Intermediate Hamiltonians for the Deutsch potential

In the continuum in three dimensions, H = −½∇² + V(r) in atomic units, with V(r) = −(1 − e^(−0.1r))/r. Bound the lowest level E with ℓ = 2 and with ℓ = 3, by splitting off a solvable Coulomb Hamiltonian H₀ and projecting the rest on N functions. Errors, in brackets, are relative to the binding energy.

Bounds are rounded outwards (lower ones down, upper ones up), and the Sturmians' κ and Z in the safe direction. Errors come from the printed numbers.

Write H = H₀ + W with W > 0. By Cauchy–Schwarz, W ≥ Σ|i⟩(B⁻¹)ᵢⱼ⟨j| for any N functions, where Bᵢⱼ = ⟨i|1/W|j⟩. Bazley takes H₀'s lowest eigenstates, so the levels are bounded below by those of an N×N matrix, but capped at the first level of H₀ that is left out. Ritz's upper bound uses ⟨i|W|j⟩ in place of B⁻¹. Integrals and eigenvalues are enclosed in interval arithmetic, and errors are measured from the middle of a validated node count's interval. The tables give that matrix's lowest eigenvalue (the lower end of its enclosure), the cap, and the resulting bounds.

For ℓ = 2, −0.0305062595 < E < −0.0305062594, and the next level is between −0.0204227 and −0.0204226. The base potential −1.05/r leaves W = 0.05/r + e^(−0.1r)/r. H₀'s levels begin −49/800, −441/12800 and −0.02205, and its first two reduced radial functions are r³e^(−7r/20) and (1 − 7r/80)r³e^(−21r/80). In the first, ⟨1/W⟩ ≈ 28.5107, whose inverse 0.0350746 replaces ⟨W⟩ = 1525489/26214400 ≈ 0.0581928. For N = 2, with normalized functions, B ≈ [[28.51066, −23.02895], [−23.02895, 137.2045]] and B⁻¹ ≈ [[0.0405755, 0.00681036], [0.00681036, 0.00843147]].
N | matrix's lowest | cap | lower | Ritz | lower, next level
1 | −0.02618 | −441/12800 | −0.0345 (13%) | −0.0030 (90%) | −0.0345 (69%)
2 | −0.030664 | −0.02205 | −0.03067 (0.54%) | −0.030421 (0.28%) | −0.0221 (8.2%)
3 | −0.0305611 | −49/3200 | −0.030562 (0.18%) | −0.030491 (0.050%) | −0.020523 (0.49%)
4 | −0.0305378 | −9/800 | −0.030538 (0.10%) | −0.0304998 (0.021%) | −0.020471 (0.24%)
6 | −0.0305245 | −49/7200 | −0.030525 (0.061%) | −0.0305028 (0.011%) | −0.020449 (0.13%)
The cap sets the lower bound on E at N = 1.

The deeper base −2.2/r, tuned for N = 6, has the levels −121/450, −0.15125 and −0.0968. In its lowest state, ⟨1/W⟩ ≈ 2.67615, whose inverse 0.373671 replaces ⟨W⟩ ≈ 0.457888. For N = 2, with normalized functions, B ≈ [[2.676153, −1.047578], [−1.047578, 6.178203]] and B⁻¹ ≈ [[0.400236, 0.0678642], [0.0678642, 0.173366]].
N | matrix's lowest | cap | lower | Ritz | lower, next level
1 | 0.1048 | −0.15125 | −0.152 (398%) | 0.189 (720%) | −0.152 (644%)
2 | −0.01038 | −0.0968 | −0.0968 (217%) | −0.0002 (99%) | −0.0968 (374%)
3 | −0.02829 | −121/1800 | −0.0673 (121%) | −0.0268 (12%) | −0.0673 (230%)
4 | −0.0304510 | −121/2450 | −0.0494 (62%) | −0.03038 (0.41%) | −0.0494 (142%)
6 | −0.0305062799 | −121/4050 | −0.030506280 (0.000067%) | −0.030506231 (0.000093%) | −0.0299 (46%)
The cap sets the lower bound on E at N = 1, 2, 3 and 4.

Bound Coulomb states are not complete, but the Sturmians Sₙ, which are r³ e^(−κr) times Laguerre polynomials orthonormal in the weight 1/r, are. With a base −Z/r, they make H₀ + ½κ² diagonal, with entries κ(n + 3) − Z for n = 0, 1, …. Projecting W on Sₙ/r then proves E ≥ −½κ² if that diagonal plus B⁻¹ is positive, and no omitted entry is negative. Any Z ≥ 1 keeps W positive, and Z is taken about as large as the omitted entries allow. The Ritz column uses its own κ, at which −½κ² is its result. For N = 1, κ = 0.263 and Z = 1.05 give the entries −0.261 and 0.002, and B⁻¹ ≈ 0.345889 lifts the first to 0.085. For N = 2, κ = 0.247026 and Z = 1.23 give the entries −0.488922, −0.241896 and 0.00513. Then B ≈ [[1.9059037, −0.50503403], [−0.50503403, 2.3042412]], and the sum [[0.0681151, 0.122089], [0.122089, 0.218845]] has determinant 9.3×10⁻⁷.
N | κ | Z | lower | Sturmian Ritz | time
1 | 0.263 | 1.05 | −0.0346 (13%) | −0.0264 (13%) | 30 ms
2 | 0.247026 | 1.23 | −0.0305110 (0.016%) | −0.03033 (0.58%) | 90 ms
3 | 0.24700729 | 1.48 | −0.030506301 (0.00014%) | −0.0305022 (0.013%) | 0.2 s
From below, these Sturmians don't beat the best result with six bound states.

For ℓ = 3, −0.0228424855 < E < −0.0228424854, and the next level is between −0.015804 and −0.015803. With the base −1.05/r, H₀'s levels begin −441/12800, −0.02205 and −49/3200, and its first two reduced radial functions are r⁴e^(−21r/80) and (1 − 21r/400)r⁴e^(−21r/100). In the first, ⟨1/W⟩ ≈ 91.1138, whose inverse 0.0109753 replaces ⟨W⟩ ≈ 0.0195481. For N = 2, with normalized functions, B ≈ [[91.1138, −75.1871], [−75.1871, 352.644]] and B⁻¹ ≈ [[0.0133186, 0.00283965], [0.00283965, 0.00344116]].
N | matrix's lowest | cap | lower | Ritz | lower, next level
1 | −0.023478 | −0.02205 | −0.02348 (2.8%) | −0.0149 (35%) | −0.0221 (40%)
2 | −0.022979 | −49/3200 | −0.02298 (0.60%) | −0.022774 (0.30%) | −0.01677 (6.1%)
3 | −0.0229148 | −9/800 | −0.022915 (0.32%) | −0.022812 (0.13%) | −0.01615 (2.2%)
4 | −0.0228934 | −441/51200 | −0.022894 (0.23%) | −0.022822 (0.090%) | −0.01601 (1.3%)
6 | −0.0228779 | −0.0055125 | −0.022878 (0.16%) | −0.022829 (0.059%) | −0.01593 (0.80%)

The deeper base −2.1/r, tuned for N = 6, has the levels −441/3200, −0.0882 and −49/800. In its lowest state, ⟨1/W⟩ ≈ 5.73655, whose inverse 0.174321 replaces ⟨W⟩ ≈ 0.207766. For N = 2, with normalized functions, B ≈ [[5.736547, −2.156468], [−2.156468, 11.56451]] and B⁻¹ ≈ [[0.187462, 0.0349565], [0.0349565, 0.0929899]].
N | matrix's lowest | cap | lower | Ritz | lower, next level
1 | 0.03651 | −0.0882 | −0.0882 (286%) | 0.0700 (406%) | −0.0882 (458%)
2 | −0.01431 | −49/800 | −0.0613 (168%) | −0.0096 (58%) | −0.0613 (288%)
3 | −0.022115 | −0.045 | −0.0450 (97%) | −0.0215 (5.9%) | −0.0450 (185%)
4 | −0.02283405 | −441/12800 | −0.0345 (51%) | −0.022822 (0.090%) | −0.0345 (118%)
6 | −0.02284249084 | −0.02205 | −0.0228424909 (0.000024%) | −0.022842464 (0.000094%) | −0.0221 (40%)
The cap sets the lower bound on E at N = 1, 2, 3 and 4.

With Sturmians, the entries are κ(n + 4) − Z. For N = 1, κ = 0.21413 and Z = 1.06 give the entries −0.20348 and 0.01065, and B⁻¹ ≈ 0.2034858 lifts the first to 5.8×10⁻⁶. For N = 2, κ = 0.2137494 and Z = 1.28 give the entries −0.4250024, −0.211253 and 0.0024964. Then B ≈ [[2.25355626, −0.474415477], [−0.474415477, 2.46868338]], and the sum [[0.03744968, 0.08887103], [0.08887103, 0.2108999]] has determinant 7.4×10⁻⁸.
N | κ | Z | lower | Sturmian Ritz | time
1 | 0.21413 | 1.06 | −0.022926 (0.37%) | −0.0212 (7.2%) | 40 ms
2 | 0.2137494 | 1.28 | −0.0228445 (0.0088%) | −0.022831 (0.050%) | 0.1 s
3 | 0.21374108 | 1.49 | −0.02284263 (0.00063%) | −0.0228387 (0.017%) | 0.2 s
From below, these Sturmians don't beat the best result with six bound states.